Bosons at fillings 2/3, 3/2 and 30 of the lowest Landau level, with V₀ = 1 and V₆ = 0.3

Spinless bosons on the infinite plane are confined to the lowest Landau level, with ν particles per flux quantum. A pair with relative angular momentum m costs Vₘ, with V₀ = 1 and V₆ = 0.3, and all others zero. We bound e, the least energy per particle, in this projected model.

Bounds are rounded outwards: lower ones down, and upper ones (the trial states' energies) up. Gaps and percentages come from the printed numbers.

The guiding centres Rⱼ have a structure factor s = ⟨|Σⱼ exp(ik·Rⱼ)|²⟩/N ≥ 0, averaged over angles and without the mean density's peak. Write x = k² and [f] = ∫s f exp(−x/2) dx. A particle has on average aₘ = 2ν − 2(−1)ᵐ + [Lₘ] ≥ 0 partners of relative angular momentum m, with Laguerre's Lₘ(x). The statistics make aₘ = 0 for odd m. With U = L₀ + 0.3L₆ = 13/10 − (9/5)x + (9/4)x² − x³ + (3/16)x⁴ − (3/200)x⁵ + (1/2400)x⁶, e = ½ΣVₘaₘ = 1.3ν − 1.3 + [U]/2. Since s ≥ 0, any W ≤ U has [W] ≤ [U]. A certificate is a W whose moment the constraints bound from below. Interval arithmetic proves each inequality for all x > 0.

ν = 2/3. No short certificate was found that gains much.

ν = 3/2.
W = −0.19L₁ + 0.02L₃ + 0.29L₆ = 0.12 − 1.61x + 4.41x²/2 − 5.82x³/6 + 4.35x⁴/24 − 1.74x⁵/120 + 0.29x⁶/720 ≤ U

x | 0.5 | 1 | 2 | 4 | 6.5 | 10 | 13.8
U | 0.849 | 0.923 | 1.247 | 0.447 | 2.118 | −0.033 | −52.52
W | −0.244 | −0.088 | 0.422 | 0.082 | 2.107 | −0.202 | −53.16

So [W] = 0.92 − 0.24ν + 0.29a₆, and e ≥ 0.65 + 0.28 = 0.93.

ν = 30.
W = −0.19L₁ + 0.03L₃ + 0.28L₆ = 0.12 − 1.58x + 4.29x²/2 − 5.63x³/6 + 4.2x⁴/24 − 1.68x⁵/120 + 0.28x⁶/720 ≤ U

x | 0.5 | 1 | 2 | 4 | 6 | 13.2
U | 0.849 | 0.923 | 1.247 | 0.447 | 1.300 | −45.06
W | −0.241 | −0.092 | 0.410 | 0.124 | 1.260 | −45.49

So [W] = 0.88 − 0.24ν + 0.28a₆, and e ≥ 37.7 − 3.16 = 34.54.

From above, a condensate with one vortex in each cell of area 2π has e = νΣU(G²) exp(−G²/2), over all reciprocal vectors. The triangular lattice's first shells, of six each, have G² = 4π/√3 times 1, 3 and 4, where U = 3.527, 3825 and 50540. The table sums all shells, unrounded, and its rectangular lattice is the best of 93 shapes tried. Laughlin's 1/p state has aₘ = 0 for m < p, so its energy is at most the largest that the constraints then allow.

State | ν = 2/3 | ν = 3/2 | ν = 30
triangular vortex lattice | 1.631 | 3.67 | 73.4
square vortex lattice | 1.112 | 2.50 | 50.0
rectangular vortex lattice, sides 1 : √2.75 | 0.945 | 2.13 | 42.6
domains of Laughlin's 1/2 and a vortex lattice | 1.050 (lattice at ν = 3/4) | 2.39 (lattice at ν = 7/4) | –

Optimized lower bounds follow, first from the pair constraints up to a given m, and last with one group of them left out.

Constraints | ν = 2/3 | ν = 3/2 | ν = 30 | Time
m ≤ 6 | 0 | 0.94 | 34.8 | 0.02 s
m ≤ 7 | 0 | 0.94 | 34.8 | 0.02 s
m ≤ 11 | 0 | 0.98 | 35.4 | 0.03 s
m ≤ 15 | 0 | 0.98 | 35.4 | 0.03 s
m ≤ 19 | 0 | 0.98 | 35.4 | 0.04 s
m ≤ 19 without the statistics' zeros | 0 | 0.50 | 29.1 | –
m ≤ 19 without aₘ ≥ 0 | −0.850 | 0.02 | 29.9 | –

With gaps relative to the best trial energy:
At ν = 2/3, 0 ≤ e ≤ 0.945 (100%); these constraints give only the trivial lower bound.
At ν = 3/2, 0.98 ≤ e ≤ 2.13 (54%).
At ν = 30, 35.4 ≤ e ≤ 42.6 (17%).

The first amplitudes at the relaxations' optima are uncertified, and 0 means under 0.0005. They're left out for ν = 2/3.

m | 0 | 2 | 4 | 6
ν = 3/2: aₘ with pair constraints | 1.98 | 9.42 | 4.28 | 0
in the best trial state | 3.95 | 5.67 | 10.00 | 1.01
ν = 30: aₘ with pair constraints | 70.97 | 154.34 | 127.41 | 0
in the best trial state | 78.96 | 113.35 | 199.97 | 20.19